Interstitial ordering on the honeycomb lattice, with a hard core and V₆

The infinite honeycomb lattice consists of the integer points (x, y) with x − y not divisible by 3, with metric R² = x² + xy + y². Each site has an occupation n = 0 or 1, and H = Σ V nᵢnⱼ, counting each pair once, with couplings labelled by symmetry class. No two particles may form a pair of class 1, 2, 3, 4 or 5. The particles model guest atoms in one gallery of prismatic sites, ignoring any lower symmetry of the host.

class | R² | example | pairs per site
1 | 1 | (1,0) to (0,1) | 3/2
2 | 3 | (2,0) to (0,1) | 3
3 | 4 | (−1,0) to (1,0) | 3/2
4 | 7 | (−2,0) to (0,1) | 3
5 | 9 | (−2,0) to (1,0) | 3
6 | 12 | (−2,0) to (0,2) | 3

Bound the least energy per site E₀ at each filling θ from 0 to close packing, for V₆ = 1.

With spatial averages θ = ⟨n⟩ and P = ⟨nᵢnⱼ⟩, the energy per site is E = 3V₆P₆. An inequality that holds in every state of a small cluster can be averaged over all the cluster's symmetry images. That makes it a linear constraint on these moments in any configuration, periodic or not. Below, a, b, c, … are the values on a cluster's sites, in order, and brackets give the classes of their pairs. Coexisting domains of two structures attain the chord between their points (θ, E). Kanamori's method proves a chord to be E₀ by writing E minus the chord as a sum of nonnegative terms.

For V₆ = 1, E = 3P₆. A search of periodic cells suggests these structures, with moments (θ, P₆):
I: the empty lattice; (0, 0); E = 0
II: particles only where 4x − y ≡ 1, 17 mod 33 (22-site cell); (1/11, 0); E = 0
III: particles only at (3,−4), (−1,−2), (4,−1), (0,1), (2,3), (2,7), with periods (−6,9), (7,4) (58-site cell); (3/29, 1/29); E = 3/29
IV: particles only at (2,−3), (−2,−1), (4,0), (0,1), (6,2), (2,4), with periods (8,−4), (1,10) (56-site cell); (3/28, 1/21); E = 1/7
V: particles only at (0,1), with periods (2,2), (−2,4) (8-site 2×2 cell); (1/8, 1/8); E = 3/8

Chord I–II is exact, as E = 3P₆ ≥ 0.
On the 17-site cluster a (2,−2), b (3,−2), c (0,−1), d (1,−1), e (3,−1), f (4,−1), g (1,0), k (2,0), l (4,0), m (−1,1), o (0,1), p (2,1), r (3,1), s (0,2), t (1,2), u (3,2), v (1,3), add these lines, whose means follow the arrows:
  −(d + e + g + k + m + o + p + r + s + t + v) → −11θ
  dr + em + ev + mv → 4P₆
  dv + mr − (bu + cf) → 0, in a further class 8, with R² = 16
  cv + mu − (au + cl) → 0, in a further class 10, with R² = 21
Over 60 allowed states the least sum is −1, so L₁ = 1 − 11θ + 4P₆ ≥ 0.
Chord II–III is exact, as E − ((33/4)θ − 3/4) = (3/4)L₁ ≥ 0.
On the 12-site cluster a (2,−2), b (0,−1), c (1,−1), d (3,−1), e (−1,0), f (1,0), g (2,0), k (−1,1), l (0,1), m (2,1), o (0,2), p (1,2), add:
  −(a + b + c + d + f + g + k + l + m + o) → −10θ
  ao + bm + dk − ep → 2P₆
Over 21 allowed states the least sum is −1, so L₂ = 1 − 10θ + 2P₆ ≥ 0.
Chord III–IV is not proved: E − ((32/3)θ − 55/54) = (13/27)L₁ + (29/54)L₂ ≥ 0 falls 1/54 short.
Chord IV–V is not proved: E − (13θ − 23/18) = (2/9)L₁ + (19/18)L₂ ≥ 0 falls 1/36 short, at moments (1/9, 1/18) for which no structure was found.
On (−2,0), (0,2) [in class 6], L₃ = ⟨b(1−a)⟩ = θ − P₆ ≥ 0.
Also 1/8 − θ = (1/8)L₂ + (1/4)L₃, so V is close-packed.

So at chemical potential μ the ground state has θ = 1/11 for 0 < μ < 33/4. This leaves out the structures next to an unproved chord. A linear program at fixed θ also bounds E₀, starting from the range that the one-site moment leaves each term alone (Fréchet's inequalities). The table gives its bound at the θ of II, III, IV and V as larger clusters are admitted, and the worst gap there, relative to |E| = 3/8 of V.

θ | 1/11 | 3/29 | 3/28 | 1/8 | gap
each term alone (Fréchet) | 0 | 0 | 0 | 0 | 100%
plus L on ≤ 12 sites | 0 | 3/58 | 3/28 | 3/8 | 14%
plus L on ≤ 17 sites | 0 | 3/29 | 15/112 | 3/8 | 2.4%

The searches whose results were kept took 1 s.